Second-order bounds on the C3–C4 π bond order in triplet m-quinomethane

m-Quinomethane, C₇H₆O, is the planar ring C(O)–CH–C(CH₂)–CH–CH–CH, numbered 1 to 6 in that order, with O7 on C1 and C8 on C3. The ring atoms lie on a circle in the yz plane, with z pointing from its centre to C1 and numbers increasing from +z towards +y, and outside bonds are radial (120° angles within substituents). It has C1–C2 = 1.45, C2–C3 = 1.42, C3–C4 = 1.44, C4–C5 = 1.40, C5–C6 = 1.39, C6–C1 = 1.46, C1–O7 = 1.25, C3–C8 = 1.41 and C–H = 1.09 Å. Ĥ is the Coulomb Hamiltonian of 8 π electrons (48 more are frozen) in 8 orbitals: π₁² π₂² π₃² π₄¹ π₅¹ of Hartree–Fock (ROHF) in cc-pVDZ, and the 3 virtual π combinations closest to the STO-3G space. Its rounded integrals define a finite-basis problem, not the continuum one. Energies are in Eh, with totals counted from E(ROHF) = −343.374 Eh. The spin-averaged Fock levels are π₁ −0.548 (30% on C1), π₂ −0.461 (29% on O7), π₃ −0.386 (32% on C5), π₄ −0.162 (34% on C2), π₅ −0.119 (67% on C8), π₆ 0.244 (37% on C5), π₇ 0.281 (29% on C3) and π₈ 0.448. Percentages are uncertified weights of orbitals on atoms and, below, of vectors in excitations i → a of the ROHF determinant (only the largest are listed).

ψ is the lowest of 2352 ³A′ states (in Cs), and A is the C3–C4 π bond order, ½(u†v + v†u) summed over spin, for their atomic p_x orbitals u and v. Operators are projected on these states. Atomic orbitals are the valence STO-3G functions, projected on the active orbitals and Löwdin-orthogonalized. Enclose ⟨A⟩ in ψ with a width quadratic in the error of the trial states φ: configuration interaction truncated by excitation rank. A sharp floor under the second level may be used. Bounds are rounded outwards. Widths are taken from the printed bounds; other table entries, intermediate steps and diagnostics use unrounded values.

As exceptions, shares of the width and ratios quoted in the text come from the printed numbers. The bound s on the sine of φ's angle to ψ is rounded up.

The one-electron matrix of A has the rounded eigenvalues −0.5, 0 (×6), 0.5. Filling the unrounded ones from either end with 5 up spins and 3 down spins gives A₋ = −1 ≤ A ≤ A₊ = 1. The second ³A′ level (58% π₃ → π₄), rounded down, is β = 0.030. A verified Cholesky factorization of Ĥ − β plus a rank-one term proves that only ψ lies below it (this step needs the whole matrix, and is not timed below). Let E and a be the means in φ, r = (Ĥ − E)φ, σ = ‖r‖ and f = (A − a)φ. By Temple and Eckart, the sine of φ's angle to ψ is at most s = σ/√(σ² + (β − E)²).

For x ⊥ φ, subtracting [Ĥ, |x⟩⟨φ| − |φ⟩⟨x|] from A leaves ⟨A⟩ unchanged since ψ is an eigenstate (the hypervirial theorem). In φ, the mean becomes a′ = a − 2⟨r, x⟩ and the spread ρ = ‖f − Kx‖, where K is Ĥ − E projected off φ. Splitting ψ along and across φ then puts ⟨A⟩ between a′ ∓ 2sρ + s²(A∓ − a′ ∓ 2σ‖x‖), and solving Kx ≈ f removes the term linear in s.

CISDTQ5 has E = −0.0964 and σ = 0.006218, so s = 0.006218/√(0.006218² + 0.1264²) ≈ 0.0492. It has a = 0.45162, ‖f‖ = 0.5159 and ⟨r, f⟩ = −1.42×10⁻⁶. On f, K has mean 0.45545 and root mean square 0.53143, so the best multiple is x = (0.45545/0.53143²) f = 1.61 f, with ρ = 0.5159×√(1 − (0.45545/0.53143)²) ≈ 0.266. With x minimizing ρ among m vectors f, Kf, …:
m | ms | ρ | ‖x‖ | a′ | 2sρ | lower | upper
0 | – | 0.516 | 0 | 0.45162 | 0.0507 | 0.39 | 0.51
1 | 30 | 0.266 | 0.832 | 0.45162 | 0.0261 | 0.421 | 0.480
2 | 69 | 0.165 | 1.28 | 0.45150 | 0.0162 | 0.431 | 0.470
4 | 110 | 0.0818 | 1.69 | 0.45155 | 0.00804 | 0.439 | 0.461
8 | 180 | 0.0168 | 1.94 | 0.45158 | 0.00166 | 0.4463 | 0.4547
16 | 280 | 0.00101 | 1.97 | 0.45159 | 9.88×10⁻⁵ | 0.4479 | 0.4531
32 | 450 | 8.11×10⁻⁷ | 1.97 | 0.45159 | 7.97×10⁻⁸ | 0.4480 | 0.4530

At m = 16 the bounds are 0.45159 − 9.88×10⁻⁵ − 0.00241×(1.452 + 0.024) and 0.45159 + 9.88×10⁻⁵ + 0.00241×(0.548 + 0.024). The two terms in ρ are then 3.8% of the width, against 84% at m = 0. The last x is 16% π₃ → π₄, 13% π₃ → π₅ and 12% π₂ → π₄, and its largest contributions to a′ − a are −9.7×10⁻⁶ (π₁² π₂² π₃² → π₆² π₇² π₈²), −5.7×10⁻⁶ (π₁² π₂² π₃ π₅ → π₄ π₆² π₇² π₈) and −5.2×10⁻⁶ (π₁² π₂² π₃² → π₄ π₆² π₇ π₈²).

Diagonalization gives 0.4516, from which these errors are counted. Each row uses the first m within 15% of its best width, and the last column divides its width by 0.0659, the distance from ROHF's 0.5175 to the uncertified true 0.4516 (A₋ or A₊ marks a bound no better than that):
φ | dimension | σ | s | error of a | of the last a′ | width at m = 0 | m used | lower | upper | relative width
ROHF | 1 | 0.254 | 0.994 | 0.066 | −0.057 | 2.0 | 0 | A₋ | A₊ | 30
CIS | 40 | 0.223 | 0.959 | 0.032 | 0.0068 | 2.0 | 0 | A₋ | A₊ | 30
CISD | 352 | 0.0974 | 0.634 | 0.014 | 0.0024 | 1.8 | 8 | −0.4 | 0.9 | 20
CISDT | 1172 | 0.0594 | 0.432 | 0.0028 | 0.00060 | 1.3 | 8 | 0.12 | 0.62 | 7.6
CISDTQ | 2000 | 0.0165 | 0.130 | 0.00032 | 3.8×10⁻⁵ | 0.31 | 16 | 0.425 | 0.463 | 0.58
CISDTQ5 | 2315 | 0.00622 | 0.0492 | 3.1×10⁻⁵ | 4.8×10⁻⁶ | 0.12 | 16 | 0.4479 | 0.4531 | 0.079

For ROHF and CIS the commutator gains less than 15%. From CIS to CISDTQ5, s falls 19-fold, the plain width 17-fold and the corrected one 380-fold. The ROHF value, 0.51745, is first excluded by CISDTQ, and CISDTQ5 proves that correlation in this space lowers ⟨A⟩ by 0.0644 to 0.0695. Of the uncertified shift, −0.0659, changes of occupation (chiefly π₁ −0.050, π₂ −0.080, π₃ −0.098, π₆ +0.091 and π₇ +0.082) supply −0.0319. The other −0.0340 is off-diagonal, A_pq times the density matrix, with its largest terms from π₂–π₄ (2×0.123×0.0599 ≈ 0.015), π₃–π₅ (2×0.0833×(−0.0703) ≈ −0.012) and π₅–π₇ (2×0.108×(−0.0486) ≈ −0.010).